Weighted Anderson clusters for a spin-½ Heisenberg strip with two sites, two triangles and four squares per cell

Each cell n ∈ ℤ has spins aₙ and bₙ of length ½ (ħ = 1), and

H = Σₙ [aₙ·bₙ + aₙ·aₙ₊₁ + bₙ·bₙ₊₁ + aₙ·bₙ₊₁ + bₙ·aₙ₊₂].

Bound the ground-state energy per cell, e, by sharing each coupling among its copies in a finite cluster, equally and then optimally.

Gaps come from the printed, rounded bounds.

If the translates of K add up to H, then e is at least K's lowest level. All bounds are verified and rounded outwards. On the consecutive sites a₁, b₁, a₂, b₂, a₃ (written a₁…a₃), equal shares give

K = (1/2) (a₁·b₁ + a₂·b₂ + a₁·a₂ + a₂·a₃) + b₁·b₂ + a₁·b₂ + b₁·a₃.

The sectors of K begin at −1.6091 for total spin ½ (5 multiplets), −0.679 for 3/2 (4) and 1.25 for 5/2 (1). So e ≥ −1.610.

The lowest multiplet has ⟨a₁·b₁⟩ = 0.14 and ⟨a₂·b₂⟩ = −0.24; ⟨a₁·a₂⟩ = 0.17 and ⟨a₂·a₃⟩ = −0.35. To first order, moving part of a positive coupling to a copy with a higher mean raises the level. Optimizing and rounding gives

K = 0.5 a₁·b₁ + 0.5 a₂·b₂ + 0.6 a₁·a₂ + 0.4 a₂·a₃ + b₁·b₂ + a₁·b₂ + b₁·a₃.

The sectors of K begin at −1.569 for total spin ½, −0.668 for 3/2 and 1.25 for 5/2. So e ≥ −1.569. This cluster's −1.567 in the table below uses the shares before rounding.

Matrix-product states of bond dimension χ give e ≤ −0.992 (χ = 2), −1.241 (χ = 4), −1.255 (χ = 8), −1.268 (χ = 16) and −1.269 (χ = 32 to 48). For 11 of the 20 clusters tried, picked by their results, the table has the lower bound with equal shares, that level's total spin, and the bound with optimized shares. A gap is the distance to −1.269 as a fraction of |e| ≈ 1.269.

cluster | spins | states | equal shares | total spin | gap | optimized | gap | time
a₁…a₃ | 5 | 32 | −1.610 | ½ | 27% | −1.567 | 23% | 0.02 s
a₁…b₃ | 6 | 64 | −1.746 | 0 | 38% | −1.567 | 23% | 0.02 s
a₁…a₄ | 7 | 128 | −1.482 | ½ | 17% | −1.362 | 7.3% | 0.03 s
b₁…a₅ | 8 | 256 | −1.442 | 0 | 14% | −1.324 | 4.3% | 0.1 s
a₁…a₅ | 9 | 512 | −1.403 | ½ | 11% | −1.323 | 4.3% | 0.3 s
b₁…a₆ | 10 | 1024 | −1.415 | 0 | 12% | −1.322 | 4.2% | 1 s
a₁…a₆ | 11 | 2048 | −1.371 | ½ | 8.0% | −1.303 | 2.7% | 0.8 s
a₁…b₆ | 12 | 4096 | −1.422 | 0 | 12% | −1.290 | 1.7% | 2 s
b₁…a₇ | 12 | 4096 | −1.320 | 1 | 4.0% | −1.289 | 1.6% | 3 s
a₁…a₇ | 13 | 8192 | −1.352 | ½ | 6.5% | −1.283 | 1.1% | 5 s
a₁…b₇ | 14 | 16384 | −1.395 | 0 | 9.9% | −1.282 | 1.0% | 13 s

So −1.282 ≤ e ≤ −1.269. The lower bound comes from the row a₁…b₇, by a separate certificate that is not printed.

On a₁…b₇, the rounded shares below, listed from left to right, prove e ≥ −1.284. This cluster's −1.282 in the table above uses the shares before rounding. At the optimum, some state of the lowest level gives all copies of a term one mean. The means are uncertified.

term | copies' means at equal shares | new shares | common mean at the optimum | trial state
aₙ·bₙ | −0.34, −0.09, −0.12, −0.15, −0.12, −0.09, −0.34 | 0.03, 0.14, 0.21, 0.24, 0.21, 0.14, 0.03 | −0.190 | −0.206
aₙ·aₙ₊₁ | −0.61, −0.31, −0.28, −0.31, −0.32, −0.28 | 0.01, 0.08, 0.2, 0.3, 0.27, 0.14 | −0.330 | −0.330
bₙ·bₙ₊₁ | −0.28, −0.32, −0.31, −0.28, −0.31, −0.61 | 0.14, 0.27, 0.3, 0.2, 0.08, 0.01 | −0.330 | −0.330
aₙ·bₙ₊₁ | 0.05, −0.06, −0.02, −0.02, −0.06, 0.05 | 0.08, 0.19, 0.23, 0.23, 0.19, 0.08 | 0.002 | 0.031
bₙ·aₙ₊₂ | −0.51, −0.51, −0.48, −0.51, −0.51 | 0.07, 0.26, 0.34, 0.26, 0.07 | −0.434 | −0.435

Periodic rings have the uncertified energies per cell −1.2529 for 6 cells (above [−1.282, −1.269]), −1.2788 for 7 (inside) and −1.2681 for 8 (above).

With coupling J on bₙ·aₙ₊₂, the cluster a₁…a₃ has these rounded best shares. The upper bounds use χ ≤ 16.

J | equal-share bound | shares of aₙ·bₙ | aₙ·aₙ₊₁ | e ≥ | e ≤
0.25 | −1.323 | 0.9, 0.1 | 0.5, 0.5 | −1.263 | −1.019
0.5 | −1.375 | 0.75, 0.25 | 0.5, 0.5 | −1.302 | −1.084
1.5 | −1.943 | 0.5, 0.5 | 0.6, 0.4 | −1.924 | −1.513
2 | −2.300 | 0.5, 0.5 | 0.6, 0.4 | −2.289 | −1.802